A ground-state bootstrap for a spin-½ chain with XXZ, XX and ZZ terms

Each site n ∈ ℤ has a spin ½, with Pauli matrices Xₙ, Yₙ, Zₙ, and

H = Σₙ [−XₙXₙ₊₁Zₙ₊₂ − 0.5 XₙXₙ₊₁ + 0.25 ZₙZₙ₊₁].

Without a trial state, bound ⟨XₙXₙ₊₂⟩ and the energy per site, e, in every translation-invariant ground state.

Bounds are rounded outwards (lower ones down, upper ones up). Widths and percentages come from the printed bounds.

A ground state is stationary and no local operator A can lower its energy, so ⟨[H, A]⟩ = 0 and ⟨A†[H, A]⟩ ≥ 0. Here

[H, Xₙ] = 2i(0.25Zₙ₋₁Yₙ + 0.25YₙZₙ₊₁ − Xₙ₋₂Xₙ₋₁Yₙ),
[H, Yₙ] = 2i(−0.5Xₙ₋₁Zₙ − 0.25Zₙ₋₁Xₙ − 0.25XₙZₙ₊₁ − 0.5ZₙXₙ₊₁ + Xₙ₋₂Xₙ₋₁Xₙ − Xₙ₋₁ZₙZₙ₊₁ − ZₙXₙ₊₁Zₙ₊₂),
[H, Zₙ] = 2i(0.5Xₙ₋₁Yₙ + 0.5YₙXₙ₊₁ + Xₙ₋₁YₙZₙ₊₁ + YₙXₙ₊₁Zₙ₊₂).

A semidefinite program over locally translation-invariant density matrices on four spins gives only ⟨XₙXₙ₊₂⟩ ≥ −1. Each line adds one equation, or the real part of one inequality, rescaled and with its strings translated to the origin. It was picked for its gain and brevity, from up to 12 violated ones tried at that step. Its value at the previous optimum and the program's new bound follow.
- A = Y₁Z₂ − iZ₁X₂ + 2Z₁Y₂: ⟨10Z₁ + 24X₁X₂ + 4Y₁Y₂ − 8Z₁Z₂ + 20X₁X₃ + 25X₁X₂Z₃ − 2X₁Z₂X₃ + Z₁Y₂Y₃ + 16X₁X₃Z₄ − 4X₁X₂Y₃Y₄ − 4X₁Z₂X₃Z₄⟩ ≥ 0 (was −20.00), and now ⟨XₙXₙ₊₂⟩ ≥ −0.813.
- A = Y₁X₂: ⟨2Z₁ + 4Z₁Z₃ + 2X₁Z₂X₃ − Y₁Y₂Z₃ + Z₁X₂X₃ − 4X₁X₂X₃X₄⟩ = 0 (was −1.48), and now ⟨XₙXₙ₊₂⟩ ≥ −0.776.
- A = X₁ − iY₁Z₂ − iZ₁Y₂: ⟨3X₁X₂ + Y₁Y₂ − 3Z₁Z₂ + 4X₁X₃ − Z₁Z₃ + 10X₁X₂Z₃ + 4X₁X₂Z₄ + 4X₁X₃Z₄⟩ ≥ 1 (was −0.35), and now ⟨XₙXₙ₊₂⟩ ≥ −0.743.
- A = X₁Y₂: ⟨2Z₁ + 4Z₁Z₂ − 4X₁X₃ + X₁X₂Z₃ + 2X₁Z₂X₃ − Z₁Y₂Y₃ + 4X₁X₂Y₃Y₄ + 4X₁Z₂X₃Z₄⟩ = 0 (was 1.38), and now ⟨XₙXₙ₊₂⟩ ≥ −0.712.

Starting afresh from ⟨XₙXₙ₊₂⟩ ≤ 1:
- A = Y₁X₂ + 2iY₁Y₂ + 2iZ₁Z₂: ⟨18X₁X₂ − 9Z₁Z₂ − 20X₁X₃ + 31X₁X₂Z₃ + 2X₁Z₂X₃ + Z₁Y₂Y₃ + 2Z₁Z₂Z₃ − 16X₁X₃Z₄ − 4X₁X₂Y₃Y₄ − 8X₁X₂Z₃Z₄ + 4X₁Z₂X₃Z₄⟩ ≥ 0 (was −20.00), and now ⟨XₙXₙ₊₂⟩ ≤ 0.993.
- A = Y₁X₂: ⟨2Z₁ + 4Z₁Z₃ + 2X₁Z₂X₃ − Y₁Y₂Z₃ + Z₁X₂X₃ − 4X₁X₂X₃X₄⟩ = 0 (was −3.02), and now ⟨XₙXₙ₊₂⟩ ≤ 0.926.
- A = 2X₁ + Z₁X₂: ⟨2Z₁ − 2X₁X₂ + 5Z₁Z₂ + 4Z₁Z₃ − 10X₁X₂Z₃ + 2X₁Z₂X₃ − Y₁Y₂Z₃ − Z₁X₂X₃ + 4X₁X₂X₃X₄⟩ ≤ 0 (was 2.82), and now ⟨XₙXₙ₊₂⟩ ≤ 0.843.
- A = Z₁Y₂X₃: ⟨X₁X₂ + 2Z₁Z₂ + 4Y₁Z₂Y₃ + 4Z₁Z₂Z₄ − 2X₁Y₂Y₃X₄ − Z₁Y₂Y₃Z₄⟩ = 0 (was 1.17), and now ⟨XₙXₙ₊₂⟩ ≤ 0.836.

Starting afresh from e ≤ 0.971:
- A = Y₂ + iX₁Z₂: ⟨4Z₁ − 4X₁X₂ + Y₁Y₂ + 2Z₁Z₂ + 2X₁X₃ − 12X₁X₂Z₃ + 4X₁X₃Z₄⟩ ≤ −2 (was 14.11), and now e ≤ 0.270.
- A = X₂ + iY₂ − Z₁X₂: ⟨3Z₁ − 2Y₁Y₂ − 3Z₁Z₂ − Z₁Z₃ + 10X₁X₂Z₃ − 4Y₁Y₂Z₃ + Z₁Z₂Z₃⟩ ≥ 1 (was −8.45), and now e ≤ 0.173.
- A = X₁ + iY₁Z₂ + 2iZ₁Y₂: ⟨12X₁X₂ + 2Y₁Y₂ − 6Z₁Z₂ + 8X₁X₃ + Z₁Z₃ + 16X₁X₂Z₃ − 4X₁X₂Z₄ + 8X₁X₃Z₄⟩ ≥ −1 (was −12.81), and now e ≤ 0.086.

The state may be averaged over complex conjugation and over the Pauli strings that commute with H, which settles many equations. With the remaining ones that fit the window (for single strings A within it), and the inequalities of all A on k adjacent spins, the bounds are as follows. Widths are those of e, relative to the estimate |e| ≈ 0.81231 from the trial state below.

spins | k | equations | ⟨XₙXₙ₊₂⟩ | e | width / |e| | time
3 | 1 | 0 | −1 to 1 | −1.144 to 0.081 | 151% | 0.08 s
4 | 2 | 3 | −0.608 to 0.811 | −0.877 to −0.248 | 77% | 0.1 s
5 | 3 | 14 | −0.426 to 0.704 | −0.841 to −0.543 | 37% | 0.6 s
6 | 3 | 61 | −0.383 to 0.674 | −0.838 to −0.548 | 36% | 7 s

A matrix-product state of bond dimension 32 has ⟨XₙXₙ₊₂⟩ = 0.5526 and proves e ≤ −0.81231. On six spins:

conditions | ⟨XₙXₙ₊₂⟩
equations only | −0.581 to 0.734
equations, k = 1 | −0.578 to 0.734
equations, k = 2 | −0.497 to 0.734
equations, k = 3 | −0.383 to 0.674
e ≤ −0.81231 only | 0.133 to 0.751
equations, k = 3, e ≤ −0.81231 | 0.339 to 0.613

The interval from commutators, of width 1.057, is 1.7 times wider than the one from the trial energy, of width 0.618. On six spins positivity alone gives e ≥ −0.838, and commutators add nothing to these digits. Without a trial state, the best bounds are −0.383 ≤ ⟨XₙXₙ₊₂⟩ ≤ 0.674 and −0.838 ≤ e ≤ −0.548. They come from the first table's row for six spins. The programs' certificates are not printed.